Handy–Bessis bounds for the well 0.25x⁸ − 0.1x³ − 8x

A particle on the whole line has H = p² + V, with V = 0.25x⁸ − 0.1x³ − 8x and ħ = 2m = 1. Bound the lowest level, E₀.

Bounds, including derived ones, are rounded outwards (lower ones down, upper ones up). Widths come from the printed numbers.

The lowest state has no node, so μₜ = ∫xᵗψ dx are the moments of a positive measure. For a test function h, (H − E)h = R with
  R = −h″ + (0.25x⁸ − 0.1x³ − 8x − E)h.
At E = E₀, ∫Rψ dx = 0. Taking h = xᵗ gives
  0.25μₜ₊₈ − 0.1μₜ₊₃ − 8μₜ₊₁ − Eμₜ − t(t − 1)μₜ₋₂ = 0
With μ₀ = 1, in terms of E, μ₁, μ₂, μ₃, μ₄, μ₅ and μ₆,
  μ₈ = 4E + 32μ₁ + 0.4μ₃
  μ₉ = 4Eμ₁ + 32μ₂ + 0.4μ₄
  μ₁₀ = 8 + 4Eμ₂ + 32μ₃ + 0.4μ₅
  μ₁₁ = 24μ₁ + 4Eμ₃ + 32μ₄ + 0.4μ₆

Their Hankel matrix must be positive. For instance,
  μ₆μ₈ − μ₇² = 4Eμ₆ + 32μ₁μ₆ + 0.4μ₃μ₆ − μ₇² ≥ 0
Where that fails, some h has R > 0, which the integral above forbids at E₀. At E = −7,
  h = x⁴ − 4x³ + 4x² − 0.7x + 1.7
  h″ = 12x² − 24x + 8
  R = 0.25x¹² − x¹¹ + x¹⁰ − 0.175x⁹ + 0.425x⁸ − 0.1x⁷ + 0.4x⁶ − 8.4x⁵ + 39.07x⁴ − 60.17x³ + 21.6x² + 5.5x + 3.9
R is positive, with minimum 0.33 at x ≈ 1.27. As h > 0 too, the local energy E + R/h exceeds E, and E₀ > −7 (Barta).
At E = −3.5,
  h = x⁸ − 3x⁷ − 3x⁶ + 10x⁵ + 8x⁴ − 10x³ − 4x² − 15x − 1.4
  h″ = 56x⁶ − 126x⁵ − 90x⁴ + 200x³ + 96x² − 60x − 8
  R = 0.25x¹⁶ − 0.75x¹⁵ − 0.75x¹⁴ + 2.5x¹³ + 2x¹² − 2.6x¹¹ − 0.7x¹⁰ − 11.45x⁹ + 26.15x⁸ + 12.7x⁷ − 145.5x⁶ + 97.4x⁵ + 199.5x⁴ − 202.86x³ + 10x² + 18.7x + 3.1
R is positive, with minimum 0.73 at x ≈ 0.701. Here h changes sign at x ≈ −0.0951 and 1.94. Kept only where h < 0, so that hR < 0, the test function is a trial state of energy below E, so E₀ < −3.5.
The table has the best bounds found as more moments are used, each with an exactly checked h. Diagonalization guides the search for E. The interval's width is relative to the first excitation energy, E₁ − E₀ ≈ 6.61.

moments up to | matrix size | E₀ | width | seconds
x⁸ | 5 | ≥ −8.8 | — | 0.02
x¹⁰ | 6 | ≥ −8.8 | — | 0.02
x¹² | 7 | ≥ −6.5 | — | 0.03
x¹⁴ | 8 | [−5.2, −0.3] | 0.74 | 0.04
x¹⁶ | 9 | [−5.2, −3.7] | 0.23 | 0.04
x²⁰ | 11 | [−4.39, −4.10] | 0.044 | 0.06
x²⁴ | 13 | [−4.355, −4.303] | 0.0079 | 0.08
x²⁸ | 15 | [−4.3206, −4.311] | 0.0015 | 0.1
x³² | 17 | [−4.3183, −4.3167] | 2.4×10⁻⁴ | 0.2
x⁴⁰ | 21 | [−4.317495, −4.317456] | 5.9×10⁻⁶ | 0.3

Any positive factor may multiply both the measure and the test function, which changes the recursion. With moments up to x²⁰, and factors scaled to the diagonalized state's size:

factor | E₀ | width
exp(−0.1x²) | [−4.40, −4.12] | 0.042
exp(−0.2x²) | [−4.42, −4.16] | 0.039
exp(−0.6x²) | [−4.47, −4.26] | 0.032
exp(−0.03x⁴) | [−4.38, −4.20] | 0.027
exp(−0.08x⁴) | [−4.361, −4.292] | 0.010
exp(−0.2x⁴) | [−4.3204, −4.3126] | 0.0012

With the factor exp(−0.2x⁴),
  R = −h″ + 1.6x³h′ + (0.25x⁸ − 0.64x⁶ − 0.1x³ + 2.4x² − 8x − E)h
  0.25μₜ₊₈ − 0.64μₜ₊₆ − 0.1μₜ₊₃ + 0.8(2t + 3)μₜ₊₂ − 8μₜ₊₁ − Eμₜ − t(t − 1)μₜ₋₂ = 0
At E = −4.45,
  h = x⁸ − 4x⁷ + 3x⁶ + 3x⁵ − 10x⁴ + 38x² + 33x + 17.3
  h′ = 8x⁷ − 28x⁶ + 18x⁵ + 15x⁴ − 40x³ + 76x + 33
  h″ = 56x⁶ − 168x⁵ + 90x⁴ + 60x³ − 120x² + 76
  R = 0.25x¹⁶ − x¹⁵ + 0.11x¹⁴ + 3.31x¹³ − 4.42x¹² − 2.02x¹¹ + 31.5x¹⁰ − 54.45x⁹ + 52.155x⁸ − 30.72x⁷ − 165.722x⁶ + 257.55x⁵ + 75x⁴ − 233.73x³ + 66.62x² + 8.45x + 0.985
R is positive, with minimum 0.18 at x ≈ 0.737. Also h > 0, so E₀ > −4.45.
At E = −4.17,
  h = x⁶ + 6x⁴ − 3x³ − 30x² − 37x − 13.5
  h′ = 6x⁵ + 24x³ − 9x² − 60x − 37
  h″ = 30x⁴ + 72x² − 18x − 60
  R = 0.25x¹⁴ + 0.86x¹² − 0.75x¹¹ − 11.34x¹⁰ − 7.43x⁹ + 27.825x⁸ + 15.08x⁷ + 65.91x⁶ − 66.6x⁵ − 145.28x⁴ + 80.84x³ + 66.5x² − 28.29x + 3.705
R is positive, with minimum 0.71 at x ≈ 1.06. Here h changes sign at x ≈ −0.667 and 2.25, so E₀ < −4.17.

moments up to | E₀ with this factor | width | seconds
x⁸ | ≥ −8.0 | — | 0.02
x¹⁰ | [−5.0, 7.3] | 1.9 | 0.03
x¹² | [−4.81, −4.03] | 0.12 | 0.03
x¹⁴ | [−4.52, −4.21] | 0.047 | 0.03
x¹⁶ | [−4.42, −4.26] | 0.024 | 0.04
x²⁰ | [−4.3204, −4.3126] | 0.0012 | 0.07
x²⁴ | [−4.3183, −4.31729] | 1.5×10⁻⁴ | 0.1
x²⁸ | [−4.317489, −4.317434] | 8.3×10⁻⁶ | 0.1
x³² | [−4.3174876, −4.3174818] | 8.8×10⁻⁷ | 0.2
x⁴⁰ | [−4.31748312, −4.31748308] | 6.1×10⁻⁹ | 0.4

Let E* be the lowest level for V = 0.25x⁸ − 0.1x³ − 4x. With test functions exp(−0.2x⁴) h,
  R = −h″ + 1.6x³h′ + (0.25x⁸ − 0.64x⁶ − 0.1x³ + 2.4x² − 4x − E)h
  0.25μₜ₊₈ − 0.64μₜ₊₆ − 0.1μₜ₊₃ + 0.8(2t + 3)μₜ₊₂ − 4μₜ₊₁ − Eμₜ − t(t − 1)μₜ₋₂ = 0
  μ₈ = 4E + 16μ₁ − 9.6μ₂ + 0.4μ₃ + 2.56μ₆
  μ₉ = 4Eμ₁ + 16μ₂ − 16μ₃ + 0.4μ₄ + 2.56μ₇
  μ₁₀ = (5000 + 6400E + 25600μ₁ − 15360μ₂ + 2500Eμ₂ + 10640μ₃ − 14000μ₄ + 250μ₅ + 4096μ₆)/625
At E = −1.2,
  h = x⁴ − 6x³ + 5x² + 20x + 20
  h′ = 4x³ − 18x² + 10x + 20
  h″ = 12x² − 36x + 10
  R = 0.25x¹² − 1.5x¹¹ + 0.61x¹⁰ + 8.84x⁹ + 1.8x⁸ − 12.9x⁷ − 3.4x⁶ − 47.7x⁵ + 51.2x⁴ + 50.8x³ − 38x² − 20x + 14
R is positive, with minimum 1.8 at x ≈ 0.617. Also h > 0, so E* > −1.2.
At E = −0.4,
  h = x⁴ + 3x³ − 3x² − 16x − 9
  h′ = 4x³ + 9x² − 6x − 16
  h″ = 12x² + 18x − 6
  R = 0.25x¹² + 0.75x¹¹ − 1.39x¹⁰ − 5.92x⁹ − 0.33x⁸ + 10.14x⁷ + 14.26x⁶ + 17.9x⁵ − 26.8x⁴ − 49.9x³ + 29.2x² + 11.6x + 2.4
R is positive, with minimum 1.5 at x ≈ −0.149. Here h changes sign at x ≈ −0.707 and 2.26, so E* < −0.4.
Moments up to x⁴⁰ put E* in [−0.85990131, −0.85990127], and E* − E₀ in [3.45758177, 3.45758185].